Spin conditions in density-matrix bounds: the azidyl radical (N₃) with N1–N2–N3 at 120°, (11e, 8o)

The model geometry is linear, with these bond lengths in Å: N1–N2, N2–N3 1.17. From there the angle N1–N2–N3 is set to 120°. H is the Coulomb Hamiltonian of 11 electrons in the 8 natural orbitals of a ²B₂ CASSCF/cc-pVDZ solution, with 5 inner orbitals (3 a₁, 2 b₂) kept full. This finite model is defined by its integrals in double precision, and its lower bounds say nothing about the continuum.

Orbitals (C2v labels; main atomic weights):
1 (a₁): nonbonding; N1/N3 2s 48%, N1/N3 2p 42%
2 (b₂): σ(N–N); N1/N3 2p 59%, N1/N3 2s 28%
3 (b₁): π(N–N); N2 2p 58%, N1/N3 2p 41%
4 (a₁): in-plane π(N–N); N2 2p 55%, N1/N3 2p 34%
5 (a₂): nonbonding π; N1/N3 2p 99%
6 (b₂): nonbonding; N1/N3 2p 99%
7 (b₁): π*(N–N); N1/N3 2p 58%, N2 2p 41%
8 (a₁): in-plane π*(N–N); N1/N3 2p 69%, N2 2p 26%

The determinant Φ with occupations |22222100⟩ and unpaired spins up lies at −163.1337 hartree. E is H's lowest doublet eigenvalue, in millihartree (mEh) from there, and −E will be called the correlation energy. How much does each way of imposing the spin tighten the lower bound, and can the bounds order the doublet and the quartet of this H?

Energy bounds are rounded outwards (lower ones down, upper ones up). The gaps and percentages that follow come from the printed numbers.

⟨H⟩ is linear in the one- and two-electron density matrices (the moments), so its minimum under conditions that every state obeys is a lower bound, here certified in interval arithmetic. The minimizing moments are called the optimum. With annihilators a, occupations n = a†a and their total N, ⟨B†B⟩ ≥ 0 for any linear combination B of monomials aa (D), a†a† (Q) or a†a (G). For aaa (T1) or a†aa (T2), the three-electron terms cancel in ⟨B†B + BB†⟩ ≥ 0. T2′ is ⟨B†B + CC†⟩ ≥ 0, where C is of type a†aa and B adds single annihilators to it.

Full CI (252 ²B₂ functions) gives a state Ψ with the leading weights |22222100⟩ 0.867, |22221011⟩ 0.025, |22212101⟩ 0.024, |22220120⟩ 0.021, |22202102⟩ 0.011, |22112111⟩ 0.0099 and occupations 1.987, 1.986, 1.973, 1.927, 1.904, 0.982, 0.124, 0.118. Another doublet lies only about 32 mEh higher, so an optimum may resemble a mixture of states more than Ψ. Ψ proves E ≤ −143.85 and is numerically exact, so a lower bound's gap to that is its own slack. The lowest quartet (⁴B₁, led by |22221101⟩ 0.916, |22121111⟩ 0.041) is at most −83.95 and the lowest sextet (⁶A₁, led by |22211111⟩ 0.919, |12221111⟩ 0.049) is at most 265.5.

With only ⟨X(N − 11)⟩ = 0, for X = 1 or a†a, every spin is admitted. ⟨X(S_z − 1/2)⟩ = 0 admits every S ≥ 1/2. ⟨S²⟩ = 3/4 can also be put on spin-averaged moments. One can also fix ⟨S²⟩ together with any S_z of the doublet. In the top component, S_z = 1/2, which is Ψ's and has 6 ↑ and 5 ↓ electrons, ⟨S₋S₊⟩ = 3/4 − 1/2×3/2 = 0, so ⟨XS₊⟩ = 0 as well.

Lower bounds on E, with gaps over the correlation energy (– was not run):
imposed | moments | DQG | DQG+T1 | DQG+T1+T2′ | seconds | ⟨S²⟩ at DQG
no spin | 319 | −182.3 (27%) | −170.4 (18%) | −148.49 (3.2%) | 0.4/0.8/4.1 | 0.62
S², averaged | 319 | −181.8 (26%) | −170.2 (18%) | −148.32 (3.1%) | 0.3/0.6/3.6 | 0.75
S_z = 1/2 alone | 804 | −168.8 (17%) | −160.79 (12%) | – | 1.2/2.4 | 0.85
S², S_z = 1/2, S₊ | 804 | −167.4 (16%) | −159.81 (11%) | −145.95 (1.5%) | 0.8/1.6/12 | 0.75

The top component closes 38% of the averaged DQG gap.

With S_z = 1/2 alone, the DQG optimum breaks ⟨XS₊⟩ = 0 for X = a†₅↓a₅↑.
term of XS₊ | Ψ | that optimum
a†₁↑a†₅↓a₅↑a₁↓ | 0.000 | 0.000
a†₂↑a†₅↓a₅↑a₂↓ | 0.000 | −0.001
a†₃↑a†₅↓a₅↑a₃↓ | −0.002 | −0.004
a†₄↑a†₅↓a₅↑a₄↓ | −0.001 | −0.007
n₅↓ − n₅↑n₅↓ | 0.018 | 0.047
a†₅↓a†₆↑a₆↓a₅↑ | 0.000 | 0.024
a†₅↓a†₇↑a₇↓a₅↑ | −0.017 | −0.016
a†₅↓a†₈↑a₈↓a₅↑ | 0.004 | 0.015
sum | 0.002 (0 before rounding) | 0.058

Even in the top component, the DQG optimum violates T1, for example on orbitals 3 [π(N–N)], 5 [nonbonding π] and 7 [π*(N–N)]. For B = a₇↓a₅↓a₃↓ (braces are anticommutators), {B†, B} = n₃↓n₅↓n₇↓ + (1−n₃↓)(1−n₅↓)(1−n₇↓) = 1 − n₃↓ − n₅↓ − n₇↓ + n₃↓n₅↓ + n₃↓n₇↓ + n₅↓n₇↓ has the mean 0.002 in Ψ, but −0.015 in that optimum. Alone, this inequality gives E ≥ −166.8, closing 2.5% of the gap.

There too, the DQG optimum violates T2, for example on orbitals 5 [nonbonding π], 6 [nonbonding] and 7 [π*(N–N)]. For B = a†₆↓a₇↑a₅↑, {B†, B} = n₅↑(1−n₆↓)n₇↑ + (1−n₅↑)n₆↓(1−n₇↑) = n₆↓ − n₅↑n₆↓ + n₅↑n₇↑ − n₆↓n₇↑ has the mean 0.016 in Ψ, but −0.011 in that optimum. Alone, this inequality gains next to nothing.

With averaged moments, the DQG optimum violates T1, for example on orbitals 3 [π(N–N)], 5 [nonbonding π] and 7 [π*(N–N)]. For B = a₇↑a₅↑a₃↑, {B†, B} = n₃↑n₅↑n₇↑ + (1−n₃↑)(1−n₅↑)(1−n₇↑) = 1 − n₃↑ − n₅↑ − n₇↑ + n₃↑n₅↑ + n₃↑n₇↑ + n₅↑n₇↑ has the mean 0.003 in the averaged Ψ, but −0.027 in that optimum.

The quartet is bounded with averaged moments and ⟨S²⟩ = 15/4. With the top component's bounds and the two trial energies, that encloses its height above the doublet.
conditions | quartet ≥ | at least | at most
DQG | −110.5 | −110.5 − (−143.85) = 33.35 | −83.95 − (−167.4) = 83.45
DQG+T1 | −102.15 | −102.15 − (−143.85) = 41.70 | −83.95 − (−159.81) = 75.86
DQG+T1+T2′ | −89.06 | −89.06 − (−143.85) = 54.79 | −83.95 − (−145.95) = 62.00
DQG proves that the doublet is the lower of the two in these orbitals, and the last rung pins the splitting to a width of 7.21, or 12% of the trial energies' difference.